Free energy of the hard-core lattice gas on a two-dimensional net with coordination 3, 6 and 7

The infinite net has sites A, B, C and D in each cell (x,y). The bonds are A–B, A–C, A–C(−1,0), A–C(0,−1), A–D(−1,0), A–D(0,−1), B–C, B–D, C–D, C–D(−1,0), C–D(0,−1) and their translates, where a bare letter means cell 0. Each site holds n = 0 or 1 particles. The Boltzmann weight has a factor (1 − nᵢnⱼ) for each bond and (1/2)^nᵢ for each site. Z sums these weights on a box of N sites with free boundaries. Bound p = lim (ln Z)/N, which is −βf per site.

Bounds are rounded outwards (lower ones down, upper ones up). Gaps and percentages come from the printed numbers.

Give the states 0, 1 independent probabilities (1, 0) on A, C and D; (2/3, 1/3) on B, which breaks no exclusion. By Gibbs–Bogoliubov, p is at least any state's entropy plus its mean log weight, here 0.1591 + (1/12) ln(1/2), so p ≥ 0.1013.

Order the sites by y, then x, then letter, and write the weight as a product of one factor W per site, which depends on that site and on a few earlier ones, its shield. Summing over the last site turns its W into a number R(shield), and so on backwards, so each site multiplies Z by between min R and max R. Moving a positive factor from some sites in one W to their translates in another leaves p unchanged, and can make R more even. Each site is numbered 0, and its shield 1, 2, … is the first k of its list, but always includes those before the semicolon, with which it interacts.
A: D(−1,0), C(−1,0), D(0,−1), C(0,−1); D(1,−1), C(1,−1), D(2,−1), C(2,−1), D(−2,0), D(3,−1)
B: A; D(−1,0), D(0,−1), D(1,−1), C(1,−1), D(2,−1), C(2,−1), C(−1,0), D(−2,0), D(3,−1)
C: B, A, D(−1,0), D(0,−1); D(1,−1), C(1,−1), D(2,−1), C(2,−1), C(−1,0), D(−2,0)
D: C, B; D(1,−1), C(1,−1), D(2,−1), D(−1,0), C(2,−1), C(−1,0), D(3,−1), D(−2,0)
States that break an exclusion within the shield cannot occur, and are left out.

With nothing moved, only the sites that interact with site 0 matter.
A: With the exclusion already obeyed on 1–2 and 3–4, W = (1 − n₀n₁)(1 − n₀n₂)(1 − n₀n₃)(1 − n₀n₄) · (1/2)^n₀, so R(0000) = 1 + 1/2 = 3/2, and otherwise R = 1.
B: W = (1 − n₀n₁) · (1/2)^n₀, so R(0) = 1 + 1/2 = 3/2, R(1) = 1.
C: With the exclusion already obeyed on 1–2, 2–3 and 2–4, W = (1 − n₀n₁)(1 − n₀n₂)(1 − n₀n₃)(1 − n₀n₄) · (1/2)^n₀, so R(0000) = 1 + 1/2 = 3/2, and otherwise R = 1.
D: With the exclusion already obeyed on 1–2, W = (1 − n₀n₁)(1 − n₀n₂) · (1/2)^n₀, so R(00) = 1 + 1/2 = 3/2, R(01) = R(10) = 1.
Hence 1 × 1 × 1 × 1 ≤ e^(4p) ≤ 3/2 × 3/2 × 3/2 × 3/2, and 0.000 ≤ p ≤ 0.406.

At k = 1, move factors from 2 of A to 0 of C; 4 of A to 0 of C; 1 of A to 0 of D; 3 of A to 0 of D; 1 of B to 0 of A; 2 of D to 0 of B and 1 of D to 0 of C.
A: With the exclusion already obeyed on 1–2 and 3–4, W = (1 − n₀n₁)(1 − n₀n₂)(1 − n₀n₃)(1 − n₀n₄) · (1/2)^n₀ · (7/6)^(n₁ + n₂ + n₃ + n₄) · (8/11)^n₀, so R(0000) = 1 + 4/11 = 15/11, R(0101) = R(0110) = R(1001) = R(1010) = 49/36, and otherwise R = 7/6.
B: W = (1 − n₀n₁) · (1/2)^n₀ · (11/8)^(−n₀ + n₁), so R(0) = 1 + 4/11 = 15/11, R(1) = 11/8.
C: With the exclusion already obeyed on 1–2, 2–3 and 2–4, W = (1 − n₀n₁)(1 − n₀n₂)(1 − n₀n₃)(1 − n₀n₄) · (1/2)^n₀ · (6/7)^(2n₀) · (8/11)^n₀, so R(0000) = 1 + 144/539 = 683/539, and otherwise R = 1.
D: With the exclusion already obeyed on 1–2, W = (1 − n₀n₁)(1 − n₀n₂) · (1/2)^n₀ · (6/7)^(2n₀) · (11/8)^(n₁ + n₂), so R(00) = 1 + 18/49 = 67/49, R(01) = R(10) = 11/8.
Hence 7/6 × 15/11 × 1 × 67/49 ≤ e^(4p) ≤ 15/11 × 11/8 × 683/539 × 11/8, and 0.194 ≤ p ≤ 0.296.

Next, arbitrary moved factors are optimized for each side separately, the lower one by a local search. The upper bound is then the Markov entropy decomposition, which replaces the entropy per site by that of a site given its shield. Gaps are relative to Δ ≈ 0.245, the midpoint of the best bounds.
k | shield states | p ≥ | p ≤ | gap/Δ | time
1 | 23 | 0.237 | 0.272 | 14% | 0.2 s
2 | 24 | 0.238 | 0.263 | 10% | 0.2 s
3 | 29 | 0.240 | 0.255 | 6.1% | 0.2 s
4 | 37 | 0.2425 | 0.2502 | 3.1% | 0.2 s
6 | 103 | 0.2442 | 0.2454 | 0.49% | 0.4 s
8 | 234 | 0.244965 | 0.245063 | 0.040% | 0.5 s
10 | 726 | 0.244981 | 0.245019 | 0.016% | 2 s

The Bethe approximation, 0.2511, lies 2.5% of Δ above the best upper bound. At k = 8, the upper bound is 0.406 with nothing moved, 0.2712 with one-site factors, 0.245843 with pairs, 0.245075 with triples and 0.245063 with four-site factors, as with all factors.

The local distribution that attains the k = 10 upper bound has, uncertified, ⟨nᵢ⟩ = 0.148, against 0.083 in the product state. With the weight (1/2)^(nᵢ) changed to w^(nᵢ), the bounds on p are these.
w | product state ≥ | k = 8 ≥ | k = 8 ≤
1/5 | 0.045 | 0.133387 | 0.133414
1/3 | 0.071 | 0.189747 | 0.189810
2/5 | 0.084 | 0.213402 | 0.213482
1/2 | 0.101 | 0.244965 | 0.245063
3/5 | 0.117 | 0.27290 | 0.27302
2/3 | 0.127 | 0.28992 | 0.29006
4/5 | 0.146 | 0.32090 | 0.32107